Ground-state bootstrap of a circuit of four Josephson junctions on three islands

Superconducting islands 1, 2 and 3 and the ground, 0, are joined by the junctions 1–0 (area 0.5), 1–2 (area 2), 1–3 (flux phase π) and 3–0 (area 0.5). A junction of the default area, 1, has capacitance C and Josephson energy 0.5, in units of e²/2C. A further capacitance 2C joins each of 1–0, 2–0 and 3–0. H = 4nᵀc⁻¹n + V, where c is the capacitance matrix in units of C, nⱼ = −i ∂/∂φⱼ counts Cooper pairs, with no cut-off, and
  V = −0.25 cos φ₁ − 0.25 cos φ₃ + 0.5 cos(φ₁ − φ₃) − cos(φ₁ − φ₂).
Bound the ground energy E₀ on both sides.

Bounds, including derived ones, are rounded outwards (lower ones down, upper ones up). Gaps and growth factors come from the printed numbers.

Here c = [5.5, −2, −1; −2, 4, 0; −1, 0, 3.5], so the charging energy is (56n₁² + 56n₁n₂ + 32n₁n₃ + 73n₂² + 16n₂n₃ + 72n₃²)/59. The ground state is invariant under (φ₁, φ₂, φ₃) → (−φ₁, −φ₂, −φ₃). For an angle θ, write i[H, θ] = 2κm with [θ, m] = i, and V′ = i[m, V]. The stationarity of m sin tθ is the recursion 2κt⟨m cos tθ m⟩ = ⟨V′ sin tθ⟩ − ½κt³⟨cos tθ⟩. For instance, at t = 1:
  θ = φ₁: κ = 56/59, m = (14n₁ + 7n₂ + 4n₃)/14, V′ = (7 sin φ₁ + 2 sin φ₃ − 10 sin(φ₁ − φ₃) + 14 sin(φ₁ − φ₂))/28
    ⟨m cos θ m⟩ = (413 − 1568⟨cos φ₁⟩ + 826⟨cos φ₂⟩ − 590⟨cos φ₃⟩ − 413⟨cos 2φ₁⟩ − 118⟨cos(φ₁ + φ₃)⟩ + 118⟨cos(φ₁ − φ₃)⟩ + 590⟨cos(2φ₁ − φ₃)⟩ − 826⟨cos(2φ₁ − φ₂)⟩)/6272
  θ = φ₁ − φ₃: κ = 96/59, m = (10n₁ + 5n₂ − 14n₃)/24, V′ = (5 sin φ₁ − 7 sin φ₃ − 24 sin(φ₁ − φ₃) + 10 sin(φ₁ − φ₂))/48
    ⟨m cos θ m⟩ = (−1416 + 413⟨cos φ₁⟩ + 295⟨cos φ₃⟩ − 4608⟨cos(φ₁ − φ₃)⟩ + 590⟨cos(φ₂ − φ₃)⟩ − 295⟨cos(2φ₁ − φ₃)⟩ − 413⟨cos(φ₁ − 2φ₃)⟩ + 1416⟨cos(2φ₁ − 2φ₃)⟩ − 590⟨cos(2φ₁ − φ₂ − φ₃)⟩)/18432

For a real periodic F, H is the local energy ε = (H exp F)/exp F plus a positive form in the operators ∂ⱼ − ∂ⱼF. Take
  F = 0.16 cos φ₁ + 0.1 cos φ₃ − 0.23 cos(φ₁ − φ₃) + 0.47 cos(φ₁ − φ₂)
  ∂₁F = −0.16 sin φ₁ + 0.23 sin(φ₁ − φ₃) − 0.47 sin(φ₁ − φ₂)
  ∂₂F = 0.47 sin(φ₁ − φ₂)
  ∂₃F = −0.1 sin φ₃ − 0.23 sin(φ₁ − φ₃)
  ε = (−233577 − 90040 cos φ₁ − 42112 cos φ₂ − 121560 cos φ₃ + 14336 cos 2φ₁ + 5120 cos(φ₁ + φ₃) + 143280 cos(φ₁ − φ₃) − 493800 cos(φ₁ − φ₂) + 43240 cos(φ₂ − φ₃) + 7200 cos 2φ₃ − 29440 cos(2φ₁ − φ₃) + 42112 cos(2φ₁ − φ₂) − 25760 cos(φ₁ − 2φ₃) + 7520 cos(φ₁ − φ₂ + φ₃) − 7520 cos(φ₁ − φ₂ − φ₃) + 50784 cos(2φ₁ − 2φ₃) − 43240 cos(2φ₁ − φ₂ − φ₃) + 161257 cos(2φ₁ − 2φ₂))/1180000
A sum of squares proves ε ≥ −0.66, so E₀ ≥ −0.66.

At level L, an operator O combines products of up to L of V's exponentials, and of up to L − 1 with one nⱼ. Every state has ⟨O†O⟩ ≥ 0, and the ground state is stationary and has ⟨O†[H, O]⟩ ≥ 0 too. The least and greatest ⟨H⟩ that they allow bound E₀, by exactly checked semidefinite duals. The gap is from the lower bound to the best trial energy, relative to the energy gained from V, −E₀ ≈ 0.438.

L | operators | lower, from ⟨O†O⟩ alone | lower | upper | gap | seconds
1 | 12 | −0.600 | −0.514 | none | 0.17 | 0.08
2 | 62 | −0.449 | −0.43841 | 0.309 | 0.0013 | 7

Trial states give E₀ ≤ −0.084 (a product state) and E₀ ≤ −0.43785 (all |nⱼ| ≤ 9). The bootstrap's upper bound can't pass about −0.16, the ground energy with n shifted by (0.5, 0.5, 0.5), whose commutators are the same. With constraints left out at level 2:

restriction | lower | distance from the best trial energy grows by
no exponential multiplies an nⱼ | −0.453 | ×27
only multiples of one term's angle | −0.4396 | ×3.1
no product of two exponentials | −0.455 | ×31
no new operator uses φ₁ | −0.4413 | ×6.2
no new operator uses φ₁ − φ₃ | −0.4440 | ×11

The constraints bound other means too. The last two columns are uncertified.

mean of | certified at level 2, with ⟨H⟩ ≤ the trial energy | an optimum of ⟨O†O⟩ ≥ 0 at level 1 | product state
cos φ₁ | [0.159, 0.183] | 0.24 | 0.48
cos(φ₁ − φ₂) | [0.553, 0.575] | 0.62 | 0.17
cos(φ₁ − φ₃) | [−0.258, −0.239] | −0.36 | 0.0030
cos φ₃ | [0.092, 0.108] | 0.13 | 0.0062
n₁² | [0.225, 0.243] | 0.20 | 0.13
n₁n₂ | [−0.194, −0.176] | −0.14 | 0 within 10⁻⁴
n₃² | [0.0416, 0.0473] | 0.054 | 0 within 10⁻⁴

O = −sin φ₁ + 0.5 sin φ₃ − 0.1 sin(φ₁ − φ₃) + 0.1 sin(φ₁ − φ₂) has zero mean, ⟨O[H, O]⟩ ≤ 0.687 and ⟨O²⟩ ≥ 0.776, so E₁ − E₀ ≤ 0.886 (diagonalization gives 0.755). With a flux phase of 0 on junction 1–3 instead, level 2 and a trial state put E₀ in [−0.4960, −0.4944], lower by at least 0.0559. Second-order perturbation theory gives −0.539, which is provably too low.